A strict-correlation bound on the ground state of three electrons hopping on 8 sites of a simple cubic lattice

A finite lattice model has three spin-½ electrons, at most two per site. The sites are A (1,0,0), B (0,1,0), C (1,1,0), D (0,2,0), E (1,0,1), F (0,1,1), G (1,1,1), H (1,0,2). The Coulomb pair energy 36/r is rounded to w = 36, 25, 21, 18, 16, 15, 12 at squared distances r² = 1, 2, 3, 4, 5, 6, 9. A pair on one site has w = 110. A uniform field, adding 11 per unit of the first coordinate, gives the rounded site energies v = A 11, B 0, C 11, D 0, E 11, F 0, G 11, H 11. With n_i counting the particles on site i, the Hamiltonian is Ĥ = T + Σ v_i n_i + W, where W is the total repulsion and T hops with amplitude −t = −5 along the bonds AC, AE, BC, BD, BF, CG, EG, EH, FG. E₀ is its lowest eigenvalue.

Bounds are rounded outwards (lower ones down, upper ones up). Gaps come from the printed numbers.

The pair energies are
    A   B   C   D   E   F   G   H
A 110  25  36  16  36  21  25  18
B     110  36  36  21  36  25  15
C         110  25  25  25  36  16
D             110  15  25  21  12
E                 110  25  36  36
F                     110  36  21
G                         110  25
H                             110

Upper bounds. Without hopping, the best configuration (list of occupied sites) is ADH, with repulsion 16 + 18 + 12 = 46 and site energy 22, so E₀ ≤ 68. A trial vector from diagonalizing 224 states of least |S_z| gives E₀ ≤ 57.59, with ⟨n⟩ = A 0.20, B 0.26, C 0.18, D 0.88, E 0.21, F 0.40, G 0.12, H 0.75. Gaps are relative to the 10.41 that hopping gains.

Lower bounds. For any potential u, Ĥ = (T + Σ (v_i + u_i) n_i) + (W − Σ u_i n_i). The first part describes free fermions, and is at least the sum of its lowest filled levels, which are rounded down here. The second is classical, and is at least its minimum over the 112 configurations.
1. Take u = 0. The filled levels sum to −2·8.60 − 1.45 = −18.65. The classical minimum is 46, at ADH. So E₀ ≥ 27.35 (gap 290%).
2. Take u = −v, which leaves bare hopping. The filled levels sum to −2·12.62 − 7.21 = −32.45. The classical minimum is 46 + 22 = 68, at ADH. So E₀ ≥ 35.55 (gap 212%).
3. Take the mean field of the trial occupations, Σ_{j≠i} w_ij ⟨n_j⟩ + 55⟨n_i⟩, rounded and shifted: u = (0, 20, 9, 19, 12, 16, 13, 10). The filled levels sum to 2·5.63 + 10.26 = 21.52. The classical minimum is 58 − 45 = 13, at DFH. So E₀ ≥ 34.52 (gap 222%).
4. Maximize over u, which is Kohn–Sham theory with the strictly correlated functional, and round: u = (5, 22, 12, 10, 9, 15, 12, 0). The filled levels sum to 2·6.12 + 7.86 = 20.10. The classical minimum is 58 − 27 = 31, at ABH (tied with ADH, BDE, BDH, BGH, CDH and DEF). So E₀ ≥ 51.10 (gap 62%).

Before u is rounded, mixtures of the free ground states and of the classical minima share one density, A 0.26, B 0.31, C 0.16, D 0.80, E 0.39, F 0.28, G 0.18, H 0.61 (uncertified; rounding makes them total 2.99). The determinant of the filled levels is itself a trial state, with energy at most 82.3, which is worse than not hopping at all. The gap of 6.49 has two sources: the trial vector lies 4.11 above step 4's sum of levels and 2.38 above its classical minimum. Eight of the vector's likeliest configurations are
configuration | repulsion W | Σu | W − Σu above its minimum | probability
DFH | 25 + 12 + 21 = 58 | 25 | 2 | 0.217
CDH | 25 + 16 + 12 = 53 | 22 | 0 | 0.122
ADH | 16 + 18 + 12 = 46 | 15 | 0 | 0.118
BDH | 36 + 15 + 12 = 63 | 32 | 0 | 0.113
DEF | 15 + 25 + 25 = 65 | 34 | 0 | 0.090
DGH | 21 + 12 + 25 = 58 | 22 | 5 | 0.070
BDE | 36 + 21 + 15 = 72 | 41 | 0 | 0.035
ADF | 16 + 21 + 25 = 62 | 30 | 1 | 0.032

Changing the hopping, with u optimized anew and each gap relative to that hopping's gain:
t | E₀ ≥, with u = 0 | E₀ ≥, best u | E₀ ≤ | gap
1 | 42.9 | 67.116 | 67.664 | 163%
2 | 39.6 | 64.41 | 66.51 | 141%
5 | 27.3 | 51.10 | 57.59 | 62%
8 | 11.0 | 34.79 | 44.84 | 43%
20 | −64.1 | −38.82 | −20.71 | 20%
80 | −452.0 | −426.19 | −399.44 | 5.7%